Charge transfer with three strictly correlated electrons on 9 sites of a simple cubic lattice

A finite lattice model has three electrons, at most one per site. The sites are A (0,0,0), B (1,0,0), C (0,0,1), D (1,0,1), E (0,1,1), F (1,1,1), G (0,0,2), H (1,0,2), J (1,1,2). The softened Coulomb pair energy 500/√(r² + 4) is rounded to w = 224, 204, 189, 177, 167, 158 at squared distances r² = 1, 2, 3, 4, 5, 6. For 0 ≤ x ≤ 0.5 the mean occupations are ρ = A 0.35, B 0.5 − x, C 0.65 − x, D 0.35, E x, F 0.6 − x, G 0.1 + x, H 0.05 + x, J 0.4. A plan is a mixture of configurations (lists of occupied sites) with these means, and V(x) is the least mean repulsion of any plan.

The pair energies are
    B   C   D   E   F   G   H   J
A 224 224 204 204 189 177 167 158
B     204 224 189 204 167 177 167
C         224 224 204 224 204 189
D             204 224 204 224 204
E                 224 204 189 204
F                     189 204 224
G                         224 204
H                             224

Lower bounds. For a potential u on the sites, let c be the least of repulsion minus summed u over the 84 configurations. Averaging over a plan gives V(x) ≥ c + Σ u_i ρ_i(x), a line of slope u_E + u_G + u_H − u_B − u_C − u_F. Each u below is optimal at the stated x, and a configuration that attains c is in brackets.
1. At x = 0, u = (17, 22, 52, 62, 52, 62, 0, 5, 10) has c = 617 − 141 = 476 (ADF) and Σuρ = 113.9 − 79x, so V ≥ 589.9 − 79x.
2. At x = 0.5, u = (1, 0, 74, 74, 50, 45, 74, 79, 50) has c = 568 − 154 = 414 (AGH) and Σuρ = 132.7 + 84x, so V ≥ 546.7 + 84x.
3. Lines 1 and 2 cross at x ≈ 0.27, where u = (1, 0, 53, 62, 48, 52, 36, 41, 36) has c = 555 − 89 = 466 (AFG) and Σuρ = 107.75 + 20x, so V ≥ 573.75 + 20x.
4. Lines 1 and 3 cross at x ≈ 0.16, where u = (0, 5, 51, 62, 41, 51, 16, 21, 16) has c = 566 − 78 = 488 (ADJ) and Σuρ = 97 − 29x, so V ≥ 585 − 29x.
5. Lines 2 and 3 cross at x ≈ 0.42, where u = (1, 0, 62, 62, 33, 28, 45, 50, 21) has c = 568 − 96 = 472 (AGH) and Σuρ = 94.55 + 38x, so V ≥ 566.55 + 38x.
6. Lines 1 and 4 cross at x ≈ 0.10, where u = (16, 21, 51, 62, 51, 61, 0, 5, 10) has c = 617 − 139 = 478 (ADF) and Σuρ = 111.8 − 77x, so V ≥ 589.8 − 77x.
7. Lines 3 and 4 cross at x ≈ 0.23, where u = (1, 0, 53, 57, 43, 47, 31, 36, 31) has c = 555 − 79 = 476 (AFG) and Σuρ = 100.25 + 10x, so V ≥ 576.25 + 10x.
8. Lines 2 and 5 cross at x ≈ 0.43, where u = (1, 0, 62, 62, 50, 45, 62, 67, 38) has c = 568 − 130 = 438 (AGH) and Σuρ = 114.1 + 72x, so V ≥ 552.1 + 72x.
9. Lines 4 and 7 cross at x ≈ 0.22, where u = (0, 5, 52, 62, 42, 52, 17, 22, 17) has c = 555 − 69 = 486 (AFG) and Σuρ = 98.8 − 28x, so V ≥ 584.8 − 28x.

Upper bounds. At both ends, and wherever the highest line changes, a plan attains it:
x = 0: 0.4 BCJ + 0.2 ADF + 0.15 CDF + 0.1 AFG + 0.1 BCF + 0.05 AFH costs 0.4·560 + 0.2·617 + 0.15·652 + 0.1·555 + 0.1·612 + 0.05·560 = 589.9.
Lines 1 and 6, x = 0.1/2 = 0.05: 0.4 BCJ + 0.2 CDF + 0.15 ADF + 0.15 AFG + 0.05 AFH + 0.05 BEH costs 0.4·560 + 0.2·652 + 0.15·617 + 0.15·555 + 0.05·560 + 0.05·555 = 585.95.
Lines 6 and 4, x = 4.8/48 = 0.1: 0.3 BCJ + 0.25 CDF + 0.2 AFG + 0.1 ADJ + 0.1 BEH + 0.05 AFH costs 0.3·560 + 0.25·652 + 0.2·555 + 0.1·566 + 0.1·555 + 0.05·560 = 582.1.
Lines 4 and 9, x = 0.2: 0.3 AFG + 0.3 CDJ + 0.2 BEH + 0.1 BCJ + 0.05 AFH + 0.05 CDF costs 0.3·555 + 0.3·617 + 0.2·555 + 0.1·560 + 0.05·560 + 0.05·652 = 579.2.
Lines 9 and 7, x = 8.55/38 = 0.225: 0.35 CDJ + 0.325 AFG + 0.225 BEH + 0.05 BCJ + 0.025 AFH + 0.025 CFH costs 0.35·617 + 0.325·555 + 0.225·555 + 0.05·560 + 0.025·560 + 0.025·612 = 578.5.
Lines 7 and 3, x = 2.5/10 = 0.25: 0.35 CDJ + 0.3 AFG + 0.25 BEH + 0.05 AGJ + 0.05 CFH costs 0.35·617 + 0.3·555 + 0.25·555 + 0.05·539 + 0.05·612 = 578.75.
Lines 3 and 5, x = 7.2/18 = 0.4: 0.35 AGJ + 0.2 CFH + 0.15 DEG + 0.15 DEH + 0.1 BEH + 0.05 CDJ costs 0.35·539 + 0.2·612 + 0.15·612 + 0.15·617 + 0.1·555 + 0.05·617 = 581.75.
Lines 5 and 8, x = 14.45/34 = 0.425: 0.35 AGJ + 0.225 DEH + 0.175 CFH + 0.125 DEG + 0.05 BGJ + 0.05 CEH + 0.025 BEH costs 0.35·539 + 0.225·617 + 0.175·612 + 0.125·612 + 0.05·538 + 0.05·617 + 0.025·555 = 582.7.
Lines 8 and 2, x = 5.4/12 = 0.45: 0.35 AGJ + 0.25 DEH + 0.15 CFH + 0.1 DEG + 0.05 BGJ + 0.05 CEH + 0.05 EGH costs 0.35·539 + 0.25·617 + 0.15·612 + 0.1·612 + 0.05·538 + 0.05·617 + 0.05·617 = 584.5.
x = 0.5: 0.35 AGJ + 0.25 DEH + 0.15 EGH + 0.1 CFH + 0.1 DEG + 0.05 CHJ costs 0.35·539 + 0.25·617 + 0.15·617 + 0.1·612 + 0.1·612 + 0.05·617 = 588.7.
Mixing neighbouring plans attains it in between, so V is exact throughout. Its greatest sag below its end-to-end chord is 10.86, and relative to that the largest gap was 93% with 2 lines, 30% with 3, 3.8% with 4, 2.0% with 5 to 7 and 0.22% with 8.

At a kink two potentials are optimal, so their difference stops a combination of counts n from fluctuating:
x | slope | in every optimal plan
0.05 | −79 → −77 | n(DGHJ) = 1
0.1 | −77 → −29 | 16n(GH) + 11n(J) + 8n(CD) + 3n(EF) = 19
0.2 | −29 → −28 | n(ABD) = 1
0.225 | −28 → 10 | 19n(GHJ) + 6n(ACE) = 25
0.25 | 10 → 20 | n(ABC) = 1
0.4 | 20 → 38 | 3n(CGH) − 5n(EJ) − 8n(F) = −2, and also n(ABDF) = 1
0.425 | 38 → 72 | n(ABCD) = 1
0.45 | 72 → 84 | n(ABEF) = 1
For any bias b between −77 and −29, V(x) − bx is least at x = 0.1.